The hyperfine ground state of an organic radical with 15 nuclei

A spin 1/2, S₁, has H = Σ A S₁·I (model values, MHz) with 6 × ¹H (I = 1/2, A = 6), 3 × ¹⁴N (I = 1, A = 4) and 6 × ¹³C (I = 1/2, A = 1). Bound the lowest energy E₀.

Bounds are rounded outwards (lower ones down, upper ones up), term by term in the sums for δ. Errors come from the printed bounds.

E₀ is at least the sum of the minima of H's parts, and for spins a ≤ b a dot product lies between −a(b+1) and ab. Nucleus by nucleus, E₀ ≥ −6×6×(1/2)×(1/2 + 1) − 3×4×(1/2)×(1 + 1) − 6×1×(1/2)×(1/2 + 1) = −43.5.

Call the groups' total spins S₂ to S₄. A star of bonds has no sign problem, so by Perron–Frobenius the ground state has each at its largest size, K = 6×1/2 = 3 for S₂, 3×1 = 3 for S₃ and 6×1/2 = 3 for S₄. Lieb–Mattis gives its total spin, S = |3 + 3 + 3 − 1/2| = 17/2. The collinear state gives E₀ ≤ −(1/2)×(6×3 + 4×3 + 1×3) = −16.5, and group by group E₀ ≥ −6×(1/2)×(3 + 1) − 4×(1/2)×(3 + 1) − 1×(1/2)×(3 + 1) = −22.

Slice the couplings into nested layers, each with one coupling to a sum of spins S(…):
  2 S₁·S₂ ≥ −2×(1/2)×(3 + 1) = −4
  3 S₁·S(2,3) ≥ −3×(1/2)×(6 + 1) = −10.5
  S₁·S(2,3,4) ≥ −1×(1/2)×(9 + 1) = −5
So E₀ ≥ −19.5.

For spin 1/2 and A > 0 the ground state has every group up and the central spin down, mixed with single flip-flops. Its energy is −ΣAK/2 − δ, where the secular equation reads δ = Σ A²K/(2ΣAK + 2δ − A). Here 2ΣAK = 66 and A²K = 6²×3 = 108, 4²×3 = 48, 1²×3 = 3. The right side falls with δ, so upper and lower bounds alternate, starting from half the largest A:
  δ ≤ 3 gives δ ≥ 108/66 + 48/68 + 3/71 ≥ 1.636 + 0.705 + 0.042 = 2.383
  δ ≥ 2.383 gives δ ≤ 108/64.766 + 48/66.766 + 3/69.766 ≤ 1.668 + 0.719 + 0.044 = 2.431
  δ ≤ 2.431 gives δ ≥ 108/64.862 + 48/66.862 + 3/69.862 ≥ 1.665 + 0.7178 + 0.0429 = 2.4257
  δ ≥ 2.4257 gives δ ≤ 108/64.8514 + 48/66.8514 + 3/69.8514 ≤ 1.6654 + 0.7181 + 0.043 = 2.4265
So E₀ ≥ −(66/4 + 2.4265) = −18.9265, and E₀ ≤ −18.9257.

From above, couple spins of sizes a and b to c (a ⊗ b → c), step by step. In a coupled state Sᵢ acts as gᵢS(X) (projection theorem), with g = 1 at first. Joining X to Y adds the energy G times the product S(X)·S(Y), where G = Σ A gᵢgⱼ over the bonds between them:
  Align S(2,3) to 6: g = 1/2.
  S₁ with S(2,3), 1/2 ⊗ 6 → 11/2: product (35.75 − 0.75 − 42)/2 = −3.5, G = 6×(1/2) + 4×(1/2) = 5, energy −17.5; g scales by (0.75 − 3.5)/35.75 = −1/13 and 14/13.
  S(1,2,3) with S₄, 11/2 ⊗ 3 → 17/2: product (80.75 − 35.75 − 12)/2 = 16.5, G = 1×(−1/13) = −1/13, energy −33/26.
So E₀ ≤ −17.5 − 33/26 = −244/13, with S = 17/2.

Diagonalizing 4 states certifies −18.92627 ≤ E₀ ≤ −18.92626 MHz. Measured from the upper end, and relative to the 2.42626 that it gains below the collinear state, the errors are 1013% for nuclei, 127% for groups, 24% for layers, <0.01% for δ's lower bound on E₀ and 6.5% for the coupled state. At total Sᶻ = 17/2, ⟨Sᶻ⟩ ≈ −0.431 for S₁, 2.952 for S₂, 2.980 for S₃ and 2.999 for S₄.